Proving Temple's hypothesis for ¹Σ⁺, ³Σ⁺ and ³Π in CHeH⁷⁺ (line, R = 1.5 bohr)

Two electrons move in the continuum around fixed nuclei: C, He and H lie on a line in that order, with spacing R, where R = 1.5. In atomic units Ĥ = h₁ + h₂ + 1/r₁₂, with h = −∇²/2 − 6/r_C − 2/r_He − 1/r_H. Energies omit the nuclear repulsion, 2/1.5 + 12/1.5 + 6/3 ≈ 11.333. The point group is C∞v, of whose rotations about the z axis only multiples of 45° are used to sort the states. In each of the sectors ¹Σ⁺ (totally symmetric), ³Σ⁺ and ³Π (transforming like x), the levels are E₀ ≤ E₁ ≤ …, with each multiplet counted once. How much repulsion must a bound on E₁ keep for Temple's inequality to bound E₀?

Bounds are rounded outwards (lower ones and ρ down, upper ones up). Gaps and widths come from the printed numbers, and the gaps are rounded up.

For a normalized ψ of K symmetrized correlated Gaussians, λ = ⟨Ĥ⟩ is an upper bound and r = (Ĥ − λ)ψ is the residual. If λ < ρ ≤ E₁, then (Ĥ − E₀)(Ĥ − ρ) ≥ 0, which gives Temple's E₀ ≥ λ − ‖r‖²/(ρ − λ). Even with half its kinetic energy, h is certified to stay above −42. So with T the electrons' kinetic energy and any s > 0, Ĥ + c ≥ (T + s)/2 for c = 84 + s/2. Dividing the product by Ĥ + c discounts the residual's short wavelengths, and gives the weighted bound E₀ ≥ λ − μ(ρ + c)/(ρ − λ) for a certified μ ≥ 2⟨r|(T + s)⁻¹|r⟩. Both norms are rounded up far enough to cover the rounding of λ.

The states of h below −2.52 are counted by the eigenvalues above 1 of its Birman–Schwinger kernel. Expanding that in 1518 Sturmians, with a bound on the rest, shows that eigenvalue number 19 is at most 0.962, so there are only 18: 8×σ + 4×π + δ. Gaussian orbitals |i⟩ approximate those, and 3×π + 6×σ + δ more, marked °, allow for correlation. Bounds on their residuals prove h ≥ Σ eᵢ|i⟩⟨i| − 2.52(1 − P), where P projects on all 32. These are the main ones used below, with their radius about the centre of charge, their mean inverse distance from each kind of centre (which shows where they sit) and their e:

orbital | √⟨r²⟩ | ⟨1/r_C⟩ | ⟨1/r_He⟩ | ⟨1/r_H⟩ | e
1σ | 0.723 | 6.00 | 0.67 | 0.33 | −19.672
2σ | 0.840 | 1.16 | 1.60 | 0.50 | −7.200
1π | 1.06 | 1.51 | 0.66 | 0.34 | −6.105
3σ | 1.41 | 1.55 | 0.50 | 0.29 | −5.778
4σ | 1.1 | 1.11 | 1.64 | 0.60 | −5.357
2π | 1.5 | 0.75 | 0.86 | 0.47 | −3.890
5σ | 2.0 | 0.55 | 0.84 | 0.82 | −3.662
6σ | 2.1 | 0.64 | 0.65 | 0.91 | −3.240
3π | 2.2 | 0.72 | 0.45 | 0.28 | −3.101
7σ | 2.5 | 0.72 | 0.35 | 0.23 | −2.906
4π | 2.2 | 0.55 | 0.60 | 0.56 | −2.622
5π° | 1.8 | 1.16 | 0.52 | 0.31 | −1.562
9σ° | 1.6 | 1.15 | 1.08 | 0.40 | −1.520
11σ° | 1.8 | 1.40 | 0.88 | 0.34 | −0.908
6π° | 1.2 | 1.72 | 0.68 | 0.35 | −0.570
13σ° | 0.84 | 4.21 | 0.90 | 0.37 | 6.183
7π° | 0.88 | 4.10 | 0.67 | 0.33 | 7.571
14σ° | 0.87 | 9.01 | 0.65 | 0.33 | 13.044

Without repulsion a configuration has its bare energy, the sum of its e. A state with an electron outside P is only known to lie above −19.672 − 2.52 = −22.192, a ceiling on every bound from these orbitals. Bazley's projection restores part of the repulsion: by Cauchy–Schwarz, 1/r₁₂ is at least the operator that is (Q r₁₂ Q)⁻¹ on a set Q of configurations and 0 elsewhere, so that replacement lowers every level. A bound is set either by an eigenvalue of the matrix inside Q or by something left outside. Q starts from the lowest two configurations. Each later step adds the lowest one outside if that holds the bound down, and otherwise the one that gains most at that step. The first few give a certificate: with their bare energies D on a diagonal and a rounded matrix M ≥ Q r₁₂ Q, completing squares in D + M⁻¹ − x leaves as many negative ones as there are eigenvalues below x. That is done with the exact M⁻¹ and shown rounded, without terms under 0.0005, and rounding M and x can leave it a little below the table's row for the same configurations. The conclusions use each table's last row, and not these short certificates. Each table also shows how far below λ the two bounds on E₀ fall with that ρ, rounded up.

¹Σ⁺ has 14·15/2 (σ⊗σ) + 7·8/2 (π⊗π) + 2·3/2 (δ⊗δ) = 136 configurations. With K = 128 (11 s), λ = −35.7444144, ‖r‖² = 5.96, s = 20, c = 94 and μ = 1.76×10⁻⁶.

added to Q | its bare energy | ρ set by | ρ | ρ − λ | Temple gap | weighted gap
nothing |  | 1σ 2σ | −26.872 | 8.8724144 | 0.672 | 0.0000134
(1σ)² | −19.672 − 19.672 = −39.344 | 1σ 2σ | −26.872 | 8.8724144 | 0.672 | 0.0000134
1σ 2σ | −19.672 − 7.200 = −26.872 | Q's matrix | −25.999 | 9.7454144 | 0.612 | 0.0000123
1σ 4σ | −19.672 − 5.357 = −25.029 | Q's matrix | −25.948 | 9.7964144 | 0.609 | 0.0000123
1σ 6σ | −19.672 − 3.240 = −22.912 | Q's matrix | −25.938 | 9.8064144 | 0.608 | 0.0000123
1σ 9σ° | −19.672 − 1.520 = −21.192 | Q's matrix | −25.926 | 9.8184144 | 0.608 | 0.0000123
1σ 13σ° | −19.672 + 6.183 = −13.489 | Q's matrix | −25.918 | 9.8264144 | 0.607 | 0.0000122
all 136 |  | Q's matrix | −25.870 | 9.8744144 | 0.604 | 0.0000122

Dropping the repulsion already gives ρ > λ. For the first three, with x = −25.949:

rows of M | rows of M⁻¹, to four decimals | diagonal of D + M⁻¹ − x
0.366  −0.056  −0.046 | 2.7781  0.1822  0.1430 | −10.6169
−0.056  1.156  −0.385 | 0.1822  0.9653  0.2746 | 0.0423
−0.046  −0.385  1.384 | 0.1430  0.2746  0.8037 | 1.7237

The quadratic form is about −10.617(v₁ − 0.017v₂ − 0.013v₃)² + 1.726(v₃ + 0.161v₂)² + 0.0010v₂². Outside Q nothing is below 1σ 3σ at −25.450, so E₁ ≥ −25.949, against the table's −25.948.

³Σ⁺ has 14·13/2 (σ⊗σ) + 7·6/2 (π⊗π) + 2·1/2 (δ⊗δ) = 113 configurations. With K = 256 (36 s), λ = −25.917875, ‖r‖² = 5.10, s = 20, c = 94 and μ = 1.16×10⁻⁵.

added to Q | its bare energy | ρ set by | ρ | ρ − λ | Temple gap | weighted gap
nothing |  | 1σ 3σ | −25.450 | 0.467875 | 11.0 | 0.001700
1σ 2σ | −19.672 − 7.200 = −26.872 | 1σ 3σ | −25.450 | 0.467875 | 11.0 | 0.001700
1σ 3σ | −19.672 − 5.778 = −25.450 | 1σ 4σ | −25.029 | 0.888875 | 5.74 | 0.000901
1σ 4σ | −19.672 − 5.357 = −25.029 | Q's matrix | −24.417 | 1.500875 | 3.40 | 0.000538
1σ 7σ | −19.672 − 2.906 = −22.578 | Q's matrix | −24.389 | 1.528875 | 3.34 | 0.000529
1σ 11σ° | −19.672 − 0.908 = −20.580 | Q's matrix | −24.358 | 1.559875 | 3.27 | 0.000518
1σ 14σ° | −19.672 + 13.044 = −6.628 | Q's matrix | −24.346 | 1.571875 | 3.25 | 0.000515
all 113 |  | Q's matrix | −24.297 | 1.620875 | 3.15 | 0.000499

Dropping the repulsion already gives ρ > λ. For the first three, with x = −24.419:

rows of M | rows of M⁻¹, to four decimals | diagonal of D + M⁻¹ − x
1.175  −0.052  −0.365 | 0.9296  0.0623  0.2439 | −1.5234
−0.052  0.960  −0.047 | 0.0623  1.0476  0.0513 | 0.0166
−0.365  −0.047  1.403 | 0.2439  0.0513  0.7779 | 0.1679

The quadratic form is about −1.523(v₁ − 0.041v₂ − 0.160v₃)² + 0.207(v₃ + 0.296v₂)² + 0.0010v₂². Outside Q nothing is below 1σ 5σ at −23.334, so E₁ ≥ −24.419, against the table's −24.417.

³Π has 14·7 (σ⊗π) + 7·2 (π⊗δ) = 112 configurations. With K = 256 (64 s), λ = −24.484776, ‖r‖² = 6.38, s = 20, c = 94 and μ = 1.58×10⁻⁵. This ψ also reaches ³Φ, which Bazley's bound puts above −22.192.

added to Q | its bare energy | ρ set by | ρ | ρ − λ | Temple gap | weighted gap
nothing |  | 1σ 2π | −23.562 | 0.922776 | 6.92 | 0.001207
1σ 1π | −19.672 − 6.105 = −25.777 | 1σ 2π | −23.562 | 0.922776 | 6.92 | 0.001207
1σ 2π | −19.672 − 3.890 = −23.562 | Q's matrix | −22.942 | 1.542776 | 4.14 | 0.000728
1σ 4π | −19.672 − 2.622 = −22.294 | Q's matrix | −22.925 | 1.559776 | 4.10 | 0.000720
1σ 5π° | −19.672 − 1.562 = −21.234 | Q's matrix | −22.910 | 1.574776 | 4.06 | 0.000714
1σ 6π° | −19.672 − 0.570 = −20.242 | Q's matrix | −22.894 | 1.590776 | 4.02 | 0.000707
1σ 7π° | −19.672 + 7.571 = −12.101 | Q's matrix | −22.891 | 1.593776 | 4.01 | 0.000705
all 112 |  | Q's matrix | −22.879 | 1.605776 | 3.98 | 0.000700

Dropping the repulsion already gives ρ > λ. For the first three, with x = −22.926:

rows of M | rows of M⁻¹, to four decimals | diagonal of D + M⁻¹ − x
0.890  −0.179  −0.058 | 1.1542  0.1355  0.0508 | −1.6968
−0.179  1.672  −0.393 | 0.1355  0.6383  0.1094 | 0.0023
−0.058  −0.393  2.365 | 0.0508  0.1094  0.4423 | 1.0743

The quadratic form is about −1.697(v₁ − 0.080v₂ − 0.030v₃)² + 1.076(v₃ + 0.105v₂)² + 0.0012v₂². Outside Q nothing is below 1σ 3π at −22.773, so E₁ ≥ −22.926, against the table's −22.925.

Below, E₀ is enclosed by λ and the smallest gap. Separate Ritz calculations bound E₁ from above. The width of E₀'s enclosure is given relative to the ionization energy (the ion's ground energy, from a separate trial function, less this level's upper bound: −19.668 + 35.744 = 16.076 for ¹Σ⁺, −19.668 + 25.917 = 6.249 for ³Σ⁺, −19.668 + 24.484 = 4.816 for ³Π).

sector | leading configurations of E₀ → E₁ (uncertified) | E₀ | width | E₁ | E₁ − E₀
¹Σ⁺ | (1σ)² (99%) → 1σ 2σ (94%) | [−35.7444266, −35.7444144] | 0.000076% | [−25.87, −25.848] | [9.874, 9.897]
³Σ⁺ | 1σ 2σ (96%) → 1σ 3σ (85%) | [−25.918374, −25.917875] | 0.0080% | [−24.297, −24.282] | [1.620, 1.637]
³Π | 1σ 1π (97%) → 1σ 2π (96%) | [−24.485476, −24.484776] | 0.015% | [−22.879, −22.849] | [1.605, 1.637]

The second Ritz value of ψ's Gaussians, −25.566 in ¹Σ⁺ and −24.275 in ³Σ⁺, is above E₁ and would be a false ρ. The lowest triplet is ³Σ⁺, as the same methods give ³Π ≥ −24.485476, ³Δ ≥ −22.356 and at least −22.192 in every other sector.